Eight pairs in 16 levels with a shell gap, with two bands

A grain has 16 twofold levels at ε₁, …, ε₁₆ = 0, 1, 2, 3, 4, 5, 6, 7, 9, 10, 11, 12, 13, 14, 15, 16. With b_i† creating a pair in level i and n_i = b_i†b_i = 0 or 1, H = Σ 2ε_i n_i − Σ G_ij b_i†b_j, where G_ij = 0.3 among odd levels, 0.15 among even ones and −0.3 between the two. Bound the lowest energy E of 16 electrons that are all paired (12,870 states).

Bounds are rounded outwards (lower ones down, upper ones up). Gaps come from the printed numbers.

The best single filling of eight levels gives E ≤ 56 − 1.8 = 54.2. Second-order perturbation theory lowers that by 0.3²/3.85 + 0.3²/6 + 0.3²/7.85 + 0.3²/7.85 + … (64 terms) ≈ 0.315, to 53.885, which the bounds below show to be over E. ⟨H⟩ is linear in the positive matrix P_ij = ⟨b_i†b_j⟩ of trace 8, and a single pair's energies are ≥ −0.51, 1.79, 3.64, 5.82, …, so E ≥ 8·(−0.51) = −4.08. Yang's cap of 8·9/16 = 9/2 on P's eigenvalues gives E ≥ (9/2)·(−0.51) + (7/2)·1.79 ≥ 3.97.

Projected BCS gives E ≤ 53.7793 and diagonalization gives E ≤ 53.7596, a gain of 0.4404 on the single filling, and gaps are shares of that. Minimizing ⟨H⟩ under more and more conditions that every state obeys (⪰ 0 marks a Gram matrix) gives lower bounds:
(1) P ⪰ 0, ⟨n_i⟩ ≤ 1 and Σ⟨n_i⟩ = 8 (136 moments, 5 s): E ≥ 35.3547, gap 4179%. This optimum has |P(1,2)| = 1.00, above √((1 − ⟨n₁⟩)(1 − ⟨n₂⟩)) = √((1 − 1.00)(1 − 1.00)), which (2) forbids.
(2) Holes, ⟨b_i b_j†⟩ ⪰ 0 (136 moments, 50 ms): E ≥ 53.7520, gap 1.7%.
(3) Positive density matrices for all 120 sets of two levels (256 moments, 0.3 s): E ≥ 53.7520, no gain to these digits.
(4) ⟨n_i n_j⟩ ⪰ 0 and Σ_j ⟨n_i n_j⟩ = 8⟨n_i⟩ (256 moments, 0.4 s): E ≥ 53.7520, no gain to these digits.
(5) The 32 matrices ⟨m b_i†b_j + (1 − m) b_j b_i†⟩ ⪰ 0, with m = n_k or 1 − n_k and i, j ≠ k (256 moments, 0.7 s): E ≥ 53.7520, no gain to these digits.
(6) Both halves of (5) separately, with Σ_(k≠i,j) ⟨n_k b_i†b_j⟩ = 7 P_ij for i ≠ j (1,936 moments, 5 s): E ≥ 53.7540, gap 1.3%.
At (5), dropping (2) gives 53.7321, (3) gives 53.7520 and (4) gives 53.7520.

Some of the moments at some of these optima (uncertified), beside the trial states':
optimum | (1) | (2) | (4) | (6) | projected BCS | diagonalization
⟨n₁⟩ | 1.00 | 1.00 | 1.00 | 1.00 | 1.00 | 1.00
⟨n₅⟩ | 1.00 | 0.99 | 0.99 | 0.99 | 0.99 | 0.99
⟨n₆⟩ | 1.00 | 0.99 | 0.99 | 0.99 | 0.99 | 0.99
⟨n₇⟩ | 1.00 | 0.98 | 0.98 | 0.98 | 0.99 | 0.99
⟨n₈⟩ | 0.59 | 0.98 | 0.98 | 0.98 | 0.98 | 0.98
⟨n₉⟩ | 0.17 | 0.03 | 0.03 | 0.03 | 0.02 | 0.03
⟨n₁₀⟩ | 0.06 | 0.01 | 0.01 | 0.01 | 0.01 | 0.01
⟨n₁₁⟩ | 0.07 | 0.01 | 0.01 | 0.01 | 0.01 | 0.01
⟨n₁₂⟩ | 0.03 | 0.004 | 0.004 | 0.004 | 0.004 | 0.004
⟨n₁₆⟩ | 0.01 | 0.001 | 0.001 | 0.001 | 0.001 | 0.001
P(8,1) | −0.77 | −0.01 | −0.01 | −0.01 | −0.01 | −0.01
P(8,7) | −0.77 | −0.02 | −0.02 | −0.02 | −0.01 | −0.02
P(8,9) | −0.32 | −0.12 | −0.12 | −0.11 | −0.08 | −0.11
P(8,10) | 0.19 | 0.05 | 0.05 | 0.05 | 0.05 | 0.05
P(8,16) | 0.08 | 0.02 | 0.02 | 0.02 | 0.02 | 0.01
P's top eigenvalue | 8.00 | 1.10 | 1.10 | 1.09 | 1.08 | 1.09

So E is 53.7540 to 53.7596, with the lower bound from step (6), whose own certificate isn't printed. Other sectors are bounded by separate runs of step (6) and of the trial states. With levels 8 and 9 blocked by single electrons (energy 7 + 9) and seven pairs in the rest, the total is 56.1057 to 56.1068. Breaking that pair changes the energy by 2.3461 to 2.3528, against 2 without interaction. With levels 7 and 9 blocked by single electrons (energy 6 + 9) and seven pairs in the rest, the total is 57.2757 to 57.2767. Breaking that pair changes the energy by 3.5161 to 3.5227, against 3 without interaction.